Classical Heisenberg spins on the rhombohedral lattice of chains, with J₁, J₂, J₃ and J₆

The infinite rhombohedral lattice of chains consists of the integer points (x, y, z) with x − y ≡ z mod 3, with metric R² = 10x² + 10xy + 10y² + z². Each site has a classical unit vector S in three dimensions, and H = Σ J Sᵢ·Sⱼ, counting each pair once, with couplings labelled by symmetry class.

class | R² | example | pairs per site
1 | 9 | (0,0,0) to (0,0,3) | 1
2 | 11 | (0,0,0) to (1,0,1) | 3
3 | 14 | (0,0,0) to (0,1,2) | 3
6 | 35 | (0,0,0) to (0,1,5) | 3

Bound the ground-state energy per site, E₀, for (J₁, J₂, J₃, J₆) = (5, 3, −1, −1), (10, 9, 2, 3), (4, 1, 2, 1) and (20, 11, 13, 2).

Decimal bounds are rounded outwards (lower ones down, upper ones up). The field that saturates the spins is rounded up, and gaps come from the printed bounds.

The Luttinger–Tisza method relaxes |S| = 1 on every site to ⟨|S|²⟩ = 1 on average. The energy is then a quadratic form in Fourier modes, so E₀ ≥ min λ(k), where λ is Λ = ½ Σ J e^(ik·r), summed over the separations r. Here k·r = ux + vy + wz.
Λ = J₁ cos 3w + J₂(cos(u+w) + cos(u−v−w) + cos(v−w)) + J₃(cos(u−2w) + cos(u−v+2w) + cos(v+2w)) + J₆(cos(u−5w) + cos(u−v+5w) + cos(v+5w))

Symmetric points of the zone give:
k₁ = (0°, 0°, 0°): J₁ + 3J₂ + 3J₃ + 3J₆
k₂ = (180°, 0°, 0°): J₁ − J₂ − J₃ − J₆
k₃ = (−60°, 60°, 60°): J₂ + J₆ − J₁ − J₃
k₄ = (120°, −120°, 60°): 3J₃ − J₁ − 3J₂ − 3J₆

For (5, 3, −1, −1), in terms of each class's mean C = ⟨Sᵢ·Sⱼ⟩, the energy per site is E = 5C₁ + 9C₂ − 3C₃ − 3C₆ ≥ −20. A squared sum of the spins a, b, c, … of a cluster is never negative, and averaging it over the cluster's symmetry images constrains these means. Brackets give the classes of its pairs. Elaborate squares can do better than simple ones, but are listed only where they match the best bound from λ.
On the triangle a (0,0,0), b (1,0,1), c (0,1,2) [ab, bc in class 2; ac in 3], ⟨|a + 2b + c|²⟩ = 6 + 8C₂ + 2C₃, so L₁ = 3 + 4C₂ + C₃ ≥ 0.
On the tetrahedron a (0,0,0), b (1,0,1), c (0,1,2), d (0,0,3) [ad in 1; ab, bc, cd in 2; ac, bd in 3], ⟨|a + b − c − d|²⟩ = 4 − 2C₁ + 2C₂ − 4C₃, so L₂ = 2 − C₁ + C₂ − 2C₃ ≥ 0.
On the parallelogram a (1,0,−2), b (0,0,0), c (1,0,1), d (0,0,3) [ac, bd in 1; bc in 2; ab, cd in 3; ad in 6], ⟨|a − b + c − d|²⟩ = 4 + 4C₁ − 2C₂ − 4C₃ − 2C₆, so L₃ = 2 + 2C₁ − C₂ − 2C₃ − C₆ ≥ 0.
On (1,0,−2), (0,0,0), (0,0,3) [bc in 1; ab in 3; ac in 6], L₄ = ⟨|b + c − a|²⟩ = 3 + 2C₁ − 2C₃ − 2C₆ ≥ 0. So E + 115/8 = (11/4)L₁ + (1/4)L₂ + (9/4)L₃ + (3/8)L₄ ≥ 0.
In floating point, λ = 8, 4, −2, −14 at the symmetric points. The least found is −14.0896, at k = (120°, −120°, 48.4°). A grid of N steps along each reciprocal period misses at most B(2π/N)²/8, where B sums bounds on Λ's second derivatives in those phases. With B = 39, the grids N = 8, 64, 8192 (refined only where needed, in interval arithmetic) have the least λ = −14, −14.0893, −14.08958, and so prove E₀ ≥ −17.1, −14.137, −14.0896.
Coplanar spins at azimuth k·r on the site at r, with k = (120°, −120°, 48.4°), all at polar angle 90° (as whenever none is given), have C = (−0.8211, −0.9796, 0.9191, −0.5299) and E ≤ −14.0895. So −14.0896 ≤ E₀ ≤ −14.0895. Relative to the size of the upper bound, the gaps were 42% (bonds), 2.0% (squares) and 0.00071% (Luttinger–Tisza, all from the grid and rounding). The lower bound used only ⟨|S|²⟩ = 1, so it holds for every mode. The uniform mode has eigenvalue 8, so at magnetization M, E ≥ −14.0896 + 22.0896M², and a field h ≥ 44.18, which adds −hM, saturates the spins.

For (10, 9, 2, 3), E = 10C₁ + 27C₂ + 6C₃ + 9C₆ ≥ −52. Better, E + 40 = 6L₁ + 10(1 + C₁) + 3(1 + C₂) + 9(1 + C₆) ≥ 0.
Here λ = 52, −4, 0, −40 at the symmetric points. The least found is −40, at k₄.
Collinear spins with k = (120°, −120°, 60°) have C = (−1, −1, 1, −1) and E = −40. So E₀ = −40. The gaps were 30% (bonds) and 0 (squares).

For (4, 1, 2, 1), E = 4C₁ + 3C₂ + 6C₃ + 3C₆ ≥ −16.
On the sites of L₃, ⟨|a + b + c + d|²⟩ = 4 + 4C₁ + 2C₂ + 4C₃ + 2C₆, so L₅ = 2 + 2C₁ + C₂ + 2C₃ + C₆ ≥ 0.
On the sites of L₂, ⟨|a + b + c + d|²⟩ = 4 + 2C₁ + 6C₂ + 4C₃, so L₆ = 2 + C₁ + 3C₂ + 2C₃ ≥ 0.
On the sites of L₄, ⟨|2a + b + c|²⟩ = 6 + 2C₁ + 4C₃ + 4C₆, so L₇ = 3 + C₁ + 2C₃ + 2C₆ ≥ 0. So E + 48/7 = (9/7)L₅ + (4/7)L₆ + (6/7)L₇ + (4/7)(1 + C₃) ≥ 0.
Here λ = 16, 0, −4, −4 at the symmetric points. The least found is −6.4868, at k = (−120°, 120°, 21.8°). With B = 34, the grids N = 8, 64, 8192 have the least λ = −6, −6.4741, −6.4868, and so prove E₀ ≥ −8.7, −6.516, −6.4869.
Coplanar spins with k = (−120°, 120°, 21.8°) have C = (0.41628, −0.14263, −0.95931, −0.65606) and E ≤ −6.4868. So −6.4869 ≤ E₀ ≤ −6.4868. The gaps were 147% (bonds), 5.7% (squares) and 0.0015% (Luttinger–Tisza, all from the grid and rounding).

For (20, 11, 13, 2), E = 20C₁ + 33C₂ + 39C₃ + 6C₆ ≥ −98. Better, E + 276/7 = (36/7)L₅ + (65/7)L₆ + (3/7)L₇ + (65/7)(1 + C₃) ≥ 0.
Here λ = 98, −6, −20, −20 at the symmetric points. The least found is −39.0286, at k = (240°, 120°, 28.9°). With B = 179, the grids N = 8, 64, 8192 have the least λ = −39, −39, −39.02857, and so prove E₀ ≥ −52.9, −39.22, −39.0286.
Coplanar spins with k = (−120°, 120°, 28.9°) have C = (0.057564, −0.019197, −0.999263, −0.095846) and E ≤ −39.0285. So −39.0286 ≤ E₀ ≤ −39.0285. The gaps were 151% (bonds), 1.0% (squares) and 0.00026% (Luttinger–Tisza, all from the grid and rounding).